Anticommutation bounds for the Kitaev model in a field on a trivalent cage of 4 quadrilaterals, 4 pentagons and 2 hexagons

With Pauli matrices X, Y, Z on 16 sites, H is the sum of
−2XᵢXⱼ on i–j = 1–2, 3–10, 4–5, 6–9, 7–13, 8–11, 12–16, 14–15
−2YᵢYⱼ on i–j = 1–15, 2–16, 3–4, 5–14, 6–7, 8–9, 10–11, 12–13
−ZᵢZⱼ on i–j = 1–4, 2–3, 5–6, 7–8, 9–10, 11–12, 13–14, 15–16
−Zᵢ on every site
Bound its lowest eigenvalue E₀.

Bounds, including those on the stars' eigenvalues, are rounded outwards (lower ones down, upper ones up). Percentages come from the printed bounds.

The 40 terms alone give E₀ ≥ −16×2 − 24×1 = −56. If strings P anticommute in pairs, (Σ cP)² = Σ c². Split H into such groups, and add up their minima:
  −2X₁X₂ − 2Y₁Y₁₅ − Z₁ ≥ −3
  −2X₃X₁₀ − 2Y₁₀Y₁₁ − Z₁₀ ≥ −3
  −2X₄X₅ − 2Y₃Y₄ − Z₁Z₄ ≥ −3
  −2X₆X₉ − 2Y₆Y₇ − Z₅Z₆ ≥ −3
  −2X₇X₁₃ − 2Y₁₂Y₁₃ − Z₁₃ ≥ −3
  −2X₈X₁₁ − 2Y₈Y₉ − Z₇Z₈ ≥ −3
  −2X₁₂X₁₆ − 2Y₂Y₁₆ − Z₁₆ ≥ −3
  −2X₁₄X₁₅ − 2Y₅Y₁₄ − Z₁₃Z₁₄ ≥ −3
  the 16 terms left, one by one, ≥ −16
So E₀ ≥ −8×3 − 16×1 ≥ −40.000.

Halving some terms between two groups does better:
  −X₁X₂ − Y₁Y₁₅ − Z₁ ≥ −√3
  −X₁X₂ − Y₂Y₁₆ − Z₂ ≥ −√3
  −X₃X₁₀ − Y₃Y₄ − Z₂Z₃ ≥ −√3
  −X₃X₁₀ − Y₁₀Y₁₁ − Z₁₀ ≥ −√3
  −X₄X₅ − Y₃Y₄ − Z₁Z₄ ≥ −√3
  −X₄X₅ − Y₅Y₁₄ − Z₅ ≥ −√3
  −X₆X₉ − Y₆Y₇ − Z₅Z₆ ≥ −√3
  −X₆X₉ − Y₈Y₉ − Z₉Z₁₀ ≥ −√3
  −X₇X₁₃ − Y₆Y₇ − Z₇ ≥ −√3
  −X₇X₁₃ − Y₁₂Y₁₃ − Z₁₃ ≥ −√3
  −X₈X₁₁ − Y₈Y₉ − Z₇Z₈ ≥ −√3
  −X₈X₁₁ − Y₁₀Y₁₁ − Z₁₁ ≥ −√3
  −X₁₂X₁₆ − Y₂Y₁₆ − Z₁₆ ≥ −√3
  −X₁₂X₁₆ − Y₁₂Y₁₃ − Z₁₁Z₁₂ ≥ −√3
  −X₁₄X₁₅ − Y₁Y₁₅ − Z₁₅Z₁₆ ≥ −√3
  −X₁₄X₁₅ − Y₅Y₁₄ − Z₁₃Z₁₄ ≥ −√3
  the 8 terms left, one by one, ≥ −8
So E₀ ≥ −16×√3 − 8×1 ≥ −35.713.

Or split H into stars, each with the field on a site and half of each of its bonds. Their lowest eigenvalues are at least −2.062 for {1…16}, so E₀ ≥ −32.992.

From above, take a stabilizer state with Z₁ = Z₂ = Z₃ = Z₄ = Z₅ = Z₆ = Z₇ = Z₈ = Z₉ = Z₁₀ = Z₁₁ = Z₁₂ = Z₁₃ = Z₁₄ = Z₁₅ = Z₁₆ = +1. Then Z₁Z₄ = Z₁·Z₄ = +1, Z₂Z₃ = Z₂·Z₃ = +1, Z₅Z₆ = Z₅·Z₆ = +1, Z₇Z₈ = Z₇·Z₈ = +1, Z₉Z₁₀ = Z₉·Z₁₀ = +1, Z₁₁Z₁₂ = Z₁₁·Z₁₂ = +1, Z₁₃Z₁₄ = Z₁₃·Z₁₄ = +1 and Z₁₅Z₁₆ = Z₁₅·Z₁₆ = +1. The other 16 terms average 0, as each anticommutes with one of these (X₁X₂ with Z₁, X₃X₁₀ with Z₃, X₄X₅ with Z₄, X₆X₉ with Z₆, X₇X₁₃ with Z₇, X₈X₁₁ with Z₈, X₁₂X₁₆ with Z₁₂, X₁₄X₁₅ with Z₁₄, …). So E₀ ≤ −24×1 = −24.

A Lanczos vector on 65,536 states certifies E₀ ≤ −31.23548. Relative to that upper bound, the groups are 14% off, the stars 5.6% and the stabilizer state 23%. A moment bound minimizes ⟨H⟩ requiring only ⟨O†O⟩ ≥ 0, for O in the span of 1 and:
  the 48 single Paulis (376 moments after symmetry): E₀ ≥ −40.001, 28% off
  the 40 terms, knowing only which anticommute (Lovász): E₀ ≥ −32.985, 5.6% off
  the terms, with their true products (716 moments, 0.2 s): E₀ ≥ −31.872, 2.0% off

Uncertified means of each type of term:
term | Lovász | last relaxation | a ground state
XX | 0.485 | 0.452 | 0.409
YY | 0.485 | 0.452 | 0.410
ZZ | 0.728 | 0.667 | 0.664
Z | 0.728 | 0.755 | 0.802